Bottom of the lowest band, from local energies, in an orthorhombic lattice with space group Pmmm

A particle in the infinite continuum has H = −∇² + V, where

V = −0.1 C₁ + 0.1 C₂ − 0.1 C₃
C₁ = cos z
C₂ = cos x cos z
C₃ = cos y cos z

The coordinates are the phases bᵢ·r of the cell's reciprocal basis, so ∇² = ∂x² + 1.5∂y² + 0.5∂z², with energies in units of ħ²b₁²/2m. Reciprocal vectors G = (h, j, l) have integer entries, and |G|² = h² + 1.5j² + 0.5l². Bound the least energy E₀, which is measured from V's mean.

Bounds are rounded outwards (lower ones down, upper ones up). Percentages come from the printed numbers.

Term by term, V ≥ v = −(0.1×1 + 0.1×1 + 0.1×1) = −0.3. To improve on E₀ ≥ −0.3, write H = (∇ + ∇S)†·(∇ + ∇S) + ε, with S real and periodic. Here ε = V + ∇²S − |∇S|² is the local energy of exp(−S). The first term is nonnegative and annihilates exp(−S), so min ε ≤ E₀ ≤ max ε (Barta).

Build S from C₁, C₂ and C₃. Each symmetrized wave C below has −∇²C = tC, so its coefficient in ∇Cᵢ·∇Cⱼ is that in CᵢCⱼ times (tᵢ + tⱼ − t)/2.

wave | t | size at most
C₁ | 0.5 | 1
C₂ | 1.5 | 1
C₃ | 2 | 1
C₄ = cos x | 1 | 1
C₅ = cos y | 1.5 | 1
C₆ = cos 2z | 2 | 1
C₇ = cos x cos y | 2.5 | 1
C₈ = cos x cos 2z | 3 | 1
C₉ = cos y cos 2z | 3.5 | 1
C₁₀ = cos 2x | 4 | 1
C₁₁ = cos x cos y cos 2z | 4.5 | 1
C₁₂ = cos 2x cos 2z | 6 | 1
C₁₃ = cos 2y | 6 | 1
C₁₄ = cos 2y cos 2z | 8 | 1

C₁² = 1/2 + (1/2) C₆, so |∇C₁|² = 1/4 − (1/4) C₆
C₁C₂ = (1/2) C₄ + (1/2) C₈, so ∇C₁·∇C₂ = (1/4) C₄ − (1/4) C₈
C₁C₃ = (1/2) C₅ + (1/2) C₉, so ∇C₁·∇C₃ = (1/4) C₅ − (1/4) C₉
C₂² = 1/4 + (1/4) C₆ + (1/4) C₁₀ + (1/4) C₁₂, so |∇C₂|² = 3/8 + (1/8) C₆ − (1/8) C₁₀ − (3/8) C₁₂
C₂C₃ = (1/2) C₇ + (1/2) C₁₁, so ∇C₂·∇C₃ = (1/4) C₇ − (1/4) C₁₁
C₃² = 1/4 + (1/4) C₆ + (1/4) C₁₃ + (1/4) C₁₄, so |∇C₃|² = 1/2 + (1/4) C₆ − (1/4) C₁₃ − (1/2) C₁₄

For S = s₁C₁ + s₂C₂ + s₃C₃, ε has mean −0.25 s₁² − 0.375 s₂² − 0.5 s₃², and its terms include C₁ times −0.1 − 0.5 s₁, C₂ times 0.1 − 1.5 s₂ and C₃ times −0.1 − 2 s₃.

The coefficients −0.2, 1/15 and −0.05 would make ∇²S cancel V. Tuned for a term-by-term estimate, S = −0.2 C₁ + 0.067 C₂ − 0.05 C₃ gives
ε = −0.012933375 − 0.0005 C₂ + 0.0067 C₄ − 0.005 C₅ + 0.008813875 C₆ + 0.001675 C₇ − 0.0067 C₈ + 0.005 C₉ + 0.000561125 C₁₀ − 0.001675 C₁₁ + 0.001683375 C₁₂ + 0.000625 C₁₃ + 0.00125 C₁₄.
The waves add up to at most 0.04019 in size, so E₀ ≥ −0.0532.

Tuned for the true minimum, S = −0.15 C₁ + 0.07 C₂ − 0.053 C₃ gives
ε = −0.008867 − 0.025 C₁ − 0.005 C₂ + 0.006 C₃ + 0.00525 C₄ − 0.003975 C₅ + 0.00431025 C₆ + 0.001855 C₇ − 0.00525 C₈ + 0.003975 C₉ + 0.0006125 C₁₀ − 0.001855 C₁₁ + 0.0018375 C₁₂ + 0.00070225 C₁₃ + 0.0014045 C₁₄.
At (π, 0, π/2), ε ≈ −0.0373, and subdivision proves −0.0386 ≤ ε ≤ 0.037 everywhere.

Since min ε is concave in S, it can be maximized numerically, and then proved by subdivision. The listed waves join S in order of their terms' sizes in the last ε above. The shortfall is measured from the upper end of −0.0128508 ≤ E₀ ≤ −0.0128507, which Ritz's method and a Schur complement give in 757 fully symmetric functions (the ground state is positive, so it has that symmetry).

waves in S | rounded coefficients of C₁, C₂, C₃ | E₀ ≥ | relative shortfall | time
C₁, C₂ and C₃ | −0.15, 0.069, −0.052 | −0.0383 | 198% | 48 ms
+ C₄, C₈ | −0.17, 0.063, −0.052 | −0.0274 | 113% | 53 ms
+ C₅, C₆, C₉ | −0.20, 0.065, −0.050 | −0.0182 | 42% | 78 ms
+ C₇, C₁₀, C₁₁, C₁₂, C₁₃, C₁₄ | −0.20, 0.066, −0.050 | −0.0140 | 8.9% | 0.3 s
+ 14 more from the previous row's ε | −0.20, 0.066, −0.050 | −0.01296 | 0.85% | 0.7 s

Second-order perturbation theory gives −0.1²×(1/2)/0.5 − 0.1²×(1/4)/1.5 − 0.1²×(1/4)/2 ≈ −0.0129167, which is provably too low, by about 0.51% of |E₀|.

Scale V by λ, and compare the first row's bound and relative shortfall with those of the Schur complement on the 7 functions of least t, which lowers λV among the rest to a floor proved afresh for each λ. Barta's bounds use the unrounded coefficients.

λ | E₀ at most | floor of λV | rounded coefficients in S | Barta | Schur
0.25 | −0.0008070296 | −0.075 | −0.047, 0.017, −0.013 | −0.002947 (265%) | −0.0008070328 (0.00040%)
1 | −0.0128507 | −0.3 | −0.15, 0.069, −0.052 | −0.0383 (198%) | −0.0128538 (0.024%)
4 | −0.1929 | −1.2 | −0.33, 0.25, −0.20 | −0.361 (87%) | −0.1959 (1.6%)
16 | −2.08 | −4.8 | −0.62, 0.69, −0.56 | −2.53 (22%) | −3.00 (44%)

Barta's bound is the higher only at λ = 16.